The ground-state spin of Mn₁₄ as a 14-site fragment of the simple cubic lattice

Sites 1, 4, 7, 9, 11, 13 are Mn⁴⁺ (s = 3/2); sites 2, 3, 5, 6, 8, 10, 12, 14 are Mn³⁺ (s = 2). H = Σ J Sᵢ·Sⱼ over 21 bonds (model values, cm⁻¹):
J = 60 on 1–2, 1–3, 5–7, 6–7, 8–9, 9–12, 10–13, 13–14
J = 30 on 2–4, 3–4, 4–5, 4–6, 8–11, 10–11, 11–12, 11–14
J = −20 on 4–11
J = 10 on 2–8, 3–10, 5–12, 6–14
Without diagonalizing, which total spin from 0 to 25 has the least energy E(S)? M is the total Sᶻ.

Bounds are rounded outwards (lower ones down, upper ones up) unless marked “about”. Differences and the percentage come from the printed bounds.

Lieb–Mattis fails on the loop 2–4–11–8–2, with its 3 antiferromagnetic bonds. A best collinear state turns 2, 3, 5, 6, 9, 11, 13 down and frustrates 4–11, for an energy −2365 + 2×45 = −2275 and |M| = 0. A matrix-product state certifies E(0) ≤ −2700.6. Any sector with a lower bound above that is out.

Split H − 120M into solvable pieces, whose minima add up to a lower bound. S(A) sums the spins on the sites A, and a ⊗ b → c gives the sizes of two spins and of their sum. M′ is a piece's own M:
  20 S₁·S₂ − 30M′ is least at 3/2 ⊗ 2 → 1/2: 20×(−4.5) − 30×(1/2) = −105; likewise S₁·S₃, S₅·S₇, S₆·S₇, S₈·S₉, S₉·S₁₂, S₁₀·S₁₃ and S₁₃·S₁₄
  10 S₂·S₈ − 30M′ is least at 2 ⊗ 2 → 2: 10×(−3) − 30×2 = −90; likewise S₃·S₁₀, S₅·S₁₂ and S₆·S₁₄
  −20 S₄·S₁₁ is least at 3/2 ⊗ 3/2 → 3: 20×(−2.25) = −45
  10 S₁·S(2,3) is least at 3/2 ⊗ 4 → 5/2: 10×(−7.5) = −75; likewise S₇·S(5,6), S₉·S(8,12) and S₁₃·S(10,14)
  30 S(1,4)·S(2,3) − 60M′ is least at 3 ⊗ 4 → 1: 30×(−15) − 60×1 = −510; likewise S(4,7)·S(5,6), S(8,12)·S(9,11) and S(10,14)·S(11,13)
Bonds in several pieces get their full J: 30 + 20 + 10 = 60 on 1–2 (and bonds equivalent by symmetry). The pieces' fields total 60 + 2×30 = 120 on 1, 2, 3, 5…10, 12, 13, 14; 2×60 = 120 on 4, 11. The sum is −8×105 − 4×90 − 45 − 4×75 − 4×510 = −3585, so at M = S, E(S) ≥ −3585 + 120S. That reaches −2700.6 at S ≈ 7.37, and excludes S ≥ 8.

A moment bound minimizes ⟨H⟩ requiring only ⟨O†O⟩ ≥ 0 for spin polynomials O of a given degree (at degree 3, scalars and vectors on connected sites), and that S² acts as S(S+1) in the moments used. Optimality adds two facts about a sector's lowest state: ⟨[H, Sᵢ·Sⱼ×Sₖ]⟩ = 0, and ⟨[O, [H, O]]⟩ ≥ 0 for O = Σ c Sᵢ·Sⱼ. Certified bounds on E(S) (costs are for S = 0), with a dash where one wasn't run:
S | multiplets | degree 1 (17 moments, <0.1 s) ≥ | degree 2 (594, 0.9 s) ≥ | + optimality (594, 1 s) ≥ | + degree 3 (2370, 11 s) ≥ | trial ≤
0 | 2,607,252 | −3580.3 | −2703.5 | −2702.9 | −2701.0 | −2700.6
1 | 7,521,836 | −3572.1 | −2697.0 | −2696.4 | −2694.3 | −2693.7
2 | 1.2×10⁷ | −3555.7 | −2683.7 | – | – | –
3 | 1.4×10⁷ | −3530.5 | −2663.5 | – | – | –
4 | 1.6×10⁷ | −3496.2 | −2636.1 | – | – | –
5 | 1.6×10⁷ | −3451.5 | −2601.1 | – | – | –
6 | 1.5×10⁷ | −3394.8 | −2557.7 | – | – | –
7 | 1.3×10⁷ | −3322.1 | −2504.4 | – | – | –
The spins not listed are already excluded.

Degree 1 removes none; degree 2 removes S = 1 to 7. E(0) is enclosed to 0.4 cm⁻¹ (0.015% of 2700.6). So the ground state has S = 0, as the collinear state suggests. The lowest level of another spin lies between −2694.3 + 2700.6 = 6.3 and −2693.7 + 2701 = 7.3 cm⁻¹ higher. In H − hM, no higher spin crosses before h = 6.3 cm⁻¹, about 6.7 T at g = 2 (0.9337 cm⁻¹ per tesla).

Uncertified, symmetrized ⟨Sᵢ·Sⱼ⟩ at S = 0 in the last relaxation (trial state in brackets), for one bond of each symmetry class: −3.72 (−3.72) on 1–2, −3.27 (−3.27) on 2–4, −3.97 (−3.96) on 2–8, −1.51 (−1.51) on 4–11.